Bounds on ground-state correlations in the extended Hubbard model of poly(vinylene methine)

An infinite chain of C3H3 units is modelled by one π orbital on each of the sites A, B, C (carbon). Each cell's bonds, with the far end's cell offset in brackets, are of two types:
  α: A–B, with t = 2.6
  β: B–C, C–A(1), with t = 2.2
Each site has two bonds.

  H = Σ_bonds [−t T_ij + V q_i q_j] + Σ_sites (U/2) q_i²,

with T_ij = Σ_σ (c†_iσ c_jσ + h.c.) and q_i = n_i − 1. Here V = 1 and U = 5. Energies are in eV. There is n = 1 electron per site, and e is the ground-state energy per site. What can be proved about ⟨q(C0)²⟩ and ⟨q(B0) q(C0)⟩ and about other local means, in any ground state averaged over the translations and point symmetries of H? Sites are named by position, so B1 is site B of cell 1.

Bounds and proved ranges are rounded outwards (lower ends down, upper ends up). Percentages and ratios come from the printed numbers.

Averaging also over spin rotations and the particle–hole symmetry changes none of the means bounded here. The state's expectation values (moments) have the given density, and obey four more kinds of constraint. Minimizing and maximizing a mean over all symmetric moments that do so is a semidefinite program, whose dual certifies the range.

Positivity: ⟨O†O⟩ ≥ 0 for every O on one bond, and for all linear combinations of the following. Operators are taken from windows: those of radius 0 to 6, counted in bonds, around the site C0 hold 1, 3, 5, 7, 9, 11 and 13 sites. The largest supplies c_i; b_i. That of radius 4 supplies S_i; {n_i, n_i²}; c_i c_i; c†_i c_j; c_i c_j; ñ_i c_j; S_i c_j; c†_i c_j c_j; S_i S_j. Here a pair i, j is a bond; ñ_i = n_i − 1; b_iσ = (2n_i,−σ − 1)c_iσ; S is the spin. Adjoints and all spin components are included. Positivity is also imposed for all O on the sites C0 A1 B1 C1. These involve 765 moments and give e ≥ −2.1319.

Energy: a ground state lies below every trial state. Uncorrelated sites, filled at random so as to minimize just the on-site terms, have energy 0. A Hartree–Fock state in a doubled cell (local spins up to 0.18, hardly any net spin) gives e ≤ −1.9475. Matrix-product states of bond dimension 16, 40 and 100 give e ≤ −2.0526, −2.0634 and −2.0645. So the moments' energy is held below −2.0645.

Stationarity: ⟨[H, O]⟩ = 0 for every number-conserving O. A search among O of low degree gave 14 independent equations with no new moments, raising the bound to −2.1300.

Stability: the state is a ground state of H − μN for some chemical potential μ, so ⟨O†[H − μN, O]⟩ ≥ 0. This is imposed for linear combinations of one-site operators from the window of radius 4. Particle–hole symmetry allows μ = 0, so they may add or remove particles. For Hermitian O it is the sum rule ⟨[O, [H, O]]⟩ ≥ 0:
  O = q(C0) gives 4.4⟨T(B0,C0)⟩ ≥ 0.

The table has the proved ranges as constraints are added, and then as some are weakened again.
constraints | ⟨q(C0)²⟩ | ⟨q(B0) q(C0)⟩ | seconds
single bonds and energy | 0.029 to 0.901 | −0.850 to 0.224 | 0.2
positivity and energy | 0.209 to 0.488 | −0.249 to −0.076 | 9
+ stationarity | 0.273 to 0.433 | −0.206 to −0.106 | 9
+ stability | 0.273 to 0.433 | −0.206 to −0.106 | 9
all four, with the mean-field ceiling −1.9475 | 0.225 to 0.488 | −0.247 to −0.076 | 10
no energy ceiling | 0.124 to 0.494 | −0.259 to −0.028 | 9
no energy ceiling and no stability | 0.000 to 1.000 | −0.821 to 1.000 | 7
For ⟨q(C0)²⟩, stationarity narrows the range by 43%. With no ceiling it is 2.3 times as wide, and there stability cuts 63% of the range. For ⟨q(B0) q(C0)⟩, stationarity narrows the range by 42%. With no ceiling it is 2.3 times as wide, and there stability cuts 87% of the range.

With all constraints, and P_ij = c†_i↑ c†_i↓ c_j↓ c_j↑ + h.c., the proved ranges are these, beside uncertified values.
mean | bonds apart | proved range | best trial state | mean field
⟨q(C0)²⟩ | 0 | 0.273 to 0.433 | 0.352 | 0.434
⟨q(A0)²⟩ | 0 | 0.324 to 0.424 | 0.373 | 0.460
⟨T(A0,B0)⟩ | 1 | 1.140 to 1.433 | 1.301 | 1.335
⟨T(B0,C0)⟩ | 1 | 1.035 to 1.250 | 1.155 | 1.178
⟨S(A0)·S(B0)⟩ | 1 | −0.313 to −0.179 | −0.247 | −0.187
⟨S(B0)·S(C0)⟩ | 1 | −0.279 to −0.152 | −0.211 | −0.156
⟨S(B0)·S(A1)⟩ | 2 | −0.102 to 0.147 | 0.033 | 0.021
⟨S(A0)·S(C0)⟩ | 2 | −0.031 to 0.104 | 0.043 | 0.028
⟨q(B0) q(C0)⟩ | 1 | −0.206 to −0.106 | −0.146 | −0.174
⟨q(A0) q(B0)⟩ | 1 | −0.231 to −0.142 | −0.182 | −0.223
⟨q(B0) q(A1)⟩ | 2 | −0.095 to 0.094 | 0.002 | −0.005
⟨q(A0) q(C0)⟩ | 2 | −0.058 to 0.047 | −0.001 | −0.010
⟨P(B0,C0)⟩ | 1 | 0.092 to 0.176 | 0.134 | 0.174
⟨P(A0,B0)⟩ | 1 | 0.124 to 0.206 | 0.170 | 0.223

The sign of the spin correlation is antiferromagnetic for ⟨S(A0)·S(B0)⟩ and ⟨S(B0)·S(C0)⟩, and left open for ⟨S(B0)·S(A1)⟩ and ⟨S(A0)·S(C0)⟩. The ranges exclude the mean-field value of ⟨q(C0)²⟩, ⟨q(A0)²⟩ and ⟨P(A0,B0)⟩. The energy itself is known to 3.2% of the 2.0645 gained over the uncorrelated sites: −2.1300 ≤ e ≤ −2.0645 eV.